12 repelling beads joined by 20 springs

Classical beads a to l move in three dimensions. Each of the springs ab, ad, bc, bi, bj, cd, cj, cl, de, dl, ef, fg, fk, fl, gh, hi, hj, hk, jk, kl has the energy r²/2, and each of the 66 pairs of beads adds 1/r, r being their distance. Springs can cross. Enclose the lowest energy E₀.

Bounds are rounded outwards (lower ones down, upper ones up), the best c down, and energies in other dimensions up. Gaps come from the printed bounds.

For any w > 0, 1/r ≥ m(w) − wr²/2 with m = (3/2)w^(1/3), and equality at w = 1/r³. Giving each pair a weight w leaves Σ m(w) plus a quadratic form in the positions, with the matrix Ω = L − L(w), where L is the springs' graph Laplacian and L(w) that of the weights. So Ω ⪰ 0 proves E₀ ≥ Σ m(w).

Equal weights. The degrees are 2, 4, 4, 4, 2, 4, 2, 4, 2, 4, 4, 4, and det(λ − L) = λ(λ − 2)²(λ − 4)(λ − 6)²(λ³ − 10λ² + 28λ − 20)². Its lowest nonzero root, 1.09679, must cover the eigenvalue 12w of L(w), so w = 0.09139 (rounded down) and E₀ ≥ 44.59.

Paths. There are 20, 30, 14, 2 pairs at graph distances D = 1, 2, 3, 4. Try w = c/D³. By Cauchy–Schwarz a pair's r² is at most D times the sum of r² along a shortest path, so it loads each spring there by c/D², shared equally among such paths. The loads, divided by c, are
ab ad bi de ef fg gh hi: 1 + 3/4 + (5/2)/9 + (3/4)/16 = 2.0747
bc bj cd dl fk fl hj hk: 1 + 3/4 + 2/9 + (1/4)/16 = 1.9878
cj cl jk kl: 1 + 3/4 + (3/2)/9 = 1.9167
Loads up to 1 keep Ω ⪰ 0, so c ≈ 0.4820. The unrounded c gives m ≈ 1.1761, 0.5880, 0.3920, 0.2940 and E₀ ≥ 47.23. Testing Ω directly allows c = 0.5778, for 50.18.

Free weights. E is convex in the Gram matrix of the beads, so its minimum in 11 dimensions is easy to find, and its unrounded distances give the best w, here rounded down.
pairs | D | r | w | m
ab ad bi de ef fg gh hi | 1 | 1.425 | 0.345 | 1.05204
bc bj cd dl fk fl hj hk | 1 | 1.243 | 0.52 | 1.20622
cj cl jk kl | 1 | 1.216 | 0.555 | 1.23269
ac el gk ij | 2 | 1.506 | 0.292 | 0.99514
ae ai eg gi | 2 | 2.719 | 0.0497 | 0.55150
aj al ce ci ek gj gl ik | 2 | 2.361 | 0.0759 | 0.63509
bd bh df fh | 2 | 2.083 | 0.11 | 0.71871
bk bl cf ch dj dk fj hl | 2 | 2.265 | 0.0861 | 0.66236
ck jl | 2 | 1.720 | 0.196 | 0.87132
af ah be bg dg di eh fi | 3 | 3.168 | 0.0314 | 0.47323
ak cg ej il | 3 | 2.980 | 0.0377 | 0.50297
bf dh | 3 | 2.945 | 0.0391 | 0.50912
ag ei | 4 | 3.845 | 0.0175 | 0.38944
Ω has the diagonal 0.649, 1.776, 1, 1.776, 0.649, 1.776, 0.649, 1.776, 0.649, 1, 1, 1, and exact elimination finds only the positive pivots 0.649, 1.11, 0.838, 0.751, 0.242, 0.581, 0.222, 0.410, 0.005, 0.01, 0.01. So E₀ ≥ 51.775. Weights of 14 digits (0.01 s) give 51.800814, and with the best of 150 descents in 3D,
51.800814 ≤ E₀ ≤ 51.800815.

Relative to the upper bound, the gap is 14% with equal weights, 8.8% with paths, 3.1% with the best c and under 0.0001% with free weights. The relaxed optimum spans 3 dimensions (numerically), with Σx² = 13.2, 13.2, 2.32 along its principal axes. The best energies found in 1D (72.6966) and in 2D (52.0627) obey the same bound.